Free energy of a sixteen-vertex model on the square lattice

Each edge of the infinite square lattice is empty (0) or carries a bond (1). A vertex has Boltzmann weight 3 with no bond, one bond, three bonds or four bonds; 1 with two bonds in line or two bonds at a right angle. Bound κ = lim Z^(1/N), where Z sums these weights on a rectangle of N vertices, with the outgoing edges free. The free energy per vertex is −kT ln κ.

Bounds are rounded outwards (lower ones down, upper ones up). Gaps and percentages come from the printed numbers.

Let λₙ and μₙ be the growth factors of Z per row on an open strip and on a cylinder, with rows of n vertices. Building Z column by column instead uses a matrix S that is symmetric, because the weights are mirror symmetric. Rayleigh's principle for S, with half of a strip as trial vector, gives κ^(n−m) ≥ λₙ/λₘ for even m < n, and tr Sⁿ gives κⁿ ≤ μₙ for even n (Calkin–Wilf).

Each growth factor is the top eigenvalue of a transfer matrix T, in which a row stands for the n edges that lead to the next. Rows equivalent under spatial symmetry or exchanging 0 with 1 form one class. Entry (i, j) sums the weights of all rows of class j that can follow one of class i.

With no vertices a row is one free edge, so λ₀ = 2.
Strip of 1, on 0 alone: λ₁ = 18.
Strip of 2, on 00, 01: T = [84 80; 80 80], so λ₂ = 82 + 2√1601 ≈ 162.02.
Cylinder of 2, joined both ways round, on 00, 01: T = [48 36; 36 44], so μ₂ = 46 + 10√13 ≈ 82.056.
Strip of 3, on 000, 001, 010: T = [396 736 364; 368 736 352; 364 704 356] maps (41, 40, 39) to (59872, 58256, 56968), so 58256/40 ≤ λ₃ ≤ 56968/39. Numerically, λ₃ ≈ 1458.5.
Cylinder of 3, on 000, 001: T = [208 552; 184 536], so μ₃ = 372 + 4√8029 ≈ 730.42.
Strip of 4, on 0000, 0001, 0010, 0011, 0101, 0110: T = [1896 3424 3392 1664 1632 1640; 1712 3432 3200 1664 1624 1648; 1696 3200 3288 1648 1552 1576; 1664 3328 3296 1832 1560 1568; 1632 3248 3104 1560 1592 1536; 1640 3296 3152 1568 1536 1736] maps (42, 41, 40, 41, 39, 40) to (553168, 538096, 525088, 536848, 513360, 523728), so 523728/40 ≤ λ₄ ≤ 553168/42. Numerically, λ₄ ≈ 13128.
Cylinder of 4, on 0000, 0001, 0011, 0101: T = [984 3408 1696 840; 852 3320 1608 780; 848 3216 1696 768; 840 3120 1536 776] maps (52, 49, 49, 47) to (340744, 322436, 320880, 308296), so 320880/49 ≤ μ₄ ≤ 322436/49. Numerically, μ₄ ≈ 6566.2.
Strip of 5, on 00000, 00001, 00010, 00011, 00100, 00101, 00110, 01001, 01010, 01110: T = [9192 16192 16016 15232 8032 14976 15040 14912 7416 7504; 8096 16216 14752 15288 7360 14920 14688 14888 7200 7744; 8008 14752 15504 15104 7264 14144 14704 14368 7240 7120; 7616 15288 15104 16744 7360 14920 15072 14360 7104 7264; 8032 14720 14528 14720 8360 14720 14960 13952 6864 7096; 7488 14920 14144 14920 7360 14568 14016 13960 6880 7072; 7520 14688 14704 15072 7480 14016 15424 14336 6864 7528; 7456 14888 14368 14360 6976 13960 14336 14904 6720 7104; 7416 14400 14480 14208 6864 13760 13728 13440 7160 7312; 7504 15488 14240 14528 7096 14144 15056 14208 7312 8312], so λ₅ ≈ 118171.

Each eigenvalue lies between a Rayleigh quotient and the largest ratio (Tv)ᵢ/vᵢ of a positive vector (Collatz–Wielandt), and what follows uses those enclosures unrounded, or the exact values. The table takes the best m, and gives the least gap so far in ln κ over the estimated entropy, Δ ≈ 1.28 per vertex.
n | m | κ ≥ | κ ≤ | gap/Δ | time
1 | 0 | 9.0000 | – | – | <0.01 s
2 | 0 | 9.0006 | 9.0585 | 0.50% | <0.01 s
3 | 2 | 9.0013 | – | 0.49% | <0.01 s
4 | 2 | 9.00139 | 9.00180 | 0.0036% | <0.01 s
5 | 4 | 9.00139 | – | 0.0036% | <0.01 s
6 | 4 | 9.0013945 | 9.0013986 | 3.6×10⁻⁵% | <0.01 s
7 | 6 | 9.0013945 | – | 3.6×10⁻⁵% | <0.01 s
8 | 6 | 9.001394546 | 9.001394595 | 4.3×10⁻⁷% | <0.01 s

Altogether 2.1973795148 ≤ ln κ ≤ 2.1973795204. Averaging each vertex weight independently, like Pauling, gives κ ≈ 4 × 36/16 = 9.0000, whose logarithm lies 0.012% of Δ below the lower bound.